Consistent marginals for a spin-1 Heisenberg strip with four sites, three triangles and two squares per cell

Each cell n ∈ ℤ has spins aₙ, bₙ, cₙ and dₙ of length 1 (ħ = 1), and

H = Σₙ [−aₙ·bₙ + aₙ·cₙ − aₙ·dₙ − bₙ·cₙ − bₙ·aₙ₊₁ + cₙ·dₙ − dₙ·aₙ₊₁ − dₙ·bₙ₊₁].

Bound the ground-state energy per cell, e, by requiring a cluster's density matrix to look translation invariant.

Gaps and percentages come from the printed, rounded numbers.

On the consecutive sites a₁, b₁, c₁, d₁, a₂, b₂ (written a₁…b₂), sharing each term equally among its copies gives

K = −(1/2) (a₁·b₁ + a₂·b₂) + a₁·c₁ − a₁·d₁ − b₁·c₁ − b₁·a₂ + c₁·d₁ − d₁·a₂ − d₁·b₂,

whose translates add up to H. The lowest sectors of K begin at −6.577 for total spin 3 (29 multiplets), −7.1981 for 4 (15) and −6.088 for 5 (5). So e ≥ −7.199 (bounds are verified and rounded outwards). Averaged over translations, the true state has the same reduced density matrix (marginal) on a₁b₁ and a₂b₂, and minimizing ⟨K⟩ under that condition raises the bound to −6.892. To see what matters, each row below requires one more operator to have the same mean on all its copies in the cluster. Each was picked for its gain and simplicity, from up to 13 tried at that step.

operator | copies' means in the previous optimal density matrix | e ≥ | part of the full gain so far
aₙ·bₙ | 0.50, 0.99 | −6.893 | 99.7%

The multipliers of these conditions add terms that cancel between translates. Rounded, they give the certificate

K′ = −1.45 a₁·b₁ + 0.45 a₂·b₂ + a₁·c₁ − a₁·d₁ − b₁·c₁ − b₁·a₂ + c₁·d₁ − d₁·a₂ − d₁·b₂.

The lowest sectors of K′ begin at −6.584 for total spin 2, −6.874 for 3 and −6.8955 for 4. So e ≥ −6.896. The last row's −6.893 uses the multipliers before rounding, and the full −6.892 uses all the conditions, in separate certificates.

Matrix-product states of bond dimension χ give e ≤ −6.676 (χ = 2), −6.772 (χ = 4), −6.793 (χ = 8) and −6.796 (χ = 16 to 32). The best product state found has −6.029, so the correlation energy is about 0.767. The table's three lower bounds impose no condition, equal means for the terms of H, and equal marginals. The gap from the third to −6.796 is given relative to the correlation energy.

best cluster tried of each length | states | no condition | terms of H | marginals | gap | time
a₁…b₂ | 729 | −7.199 | −6.893 | −6.892 | 13% | 0.5 s
a₁…c₂ | 2187 | −6.897 | −6.889 | −6.889 | 12% | 1 s
a₁…d₂ | 6561 | −6.948 | −6.868 | −6.868 | 9.4% | 7 s

Hence −6.868 ≤ e ≤ −6.796. The lower bound comes from the marginals on a₁…d₂, by a separate certificate that is not printed. On a₁…d₂, operators outside H add nothing to the digits of −6.868.

uncertified mean | optimum on 6 spins | on 8 | trial state
aₙ·bₙ | 0.773 | 0.785 | 0.805
aₙ·cₙ | −1.346 | −1.292 | −1.283
aₙ·dₙ | 0.992 | 0.991 | 0.990
bₙ·cₙ | −0.394 | −0.381 | −0.411
bₙ·aₙ₊₁ | 0.969 | 0.946 | 0.915
cₙ·dₙ | −1.447 | −1.455 | −1.453
dₙ·aₙ₊₁ | 0.841 | 0.840 | 0.849
dₙ·bₙ₊₁ | 0.917 | 0.940 | 0.913

With coefficient g on O = aₙ·bₙ + aₙ·dₙ + bₙ·cₙ + bₙ·aₙ₊₁ + dₙ·aₙ₊₁ + dₙ·bₙ₊₁, equal marginals within a₁…d₂ and freshly optimized trial states with χ ≤ 16 give:

g | e ≥ | e ≤ | product state | gap | ⟨O⟩ at the optimum | in the trial state
−0.25 | −3.889 | −3.875 | −3.000 | 1.6% | 3.729 | 3.652
−0.5 | −4.848 | −4.814 | −4.000 | 4.2% | 3.929 | 3.845
−1 | −6.868 | −6.796 | −6.029 | 9.4% | 4.121 | 4.061
−1.5 | −8.953 | −8.859 | −8.236 | 15% | 4.210 | 4.184
−2 | −11.081 | −11.005 | −10.643 | 21% | 4.784 | 4.588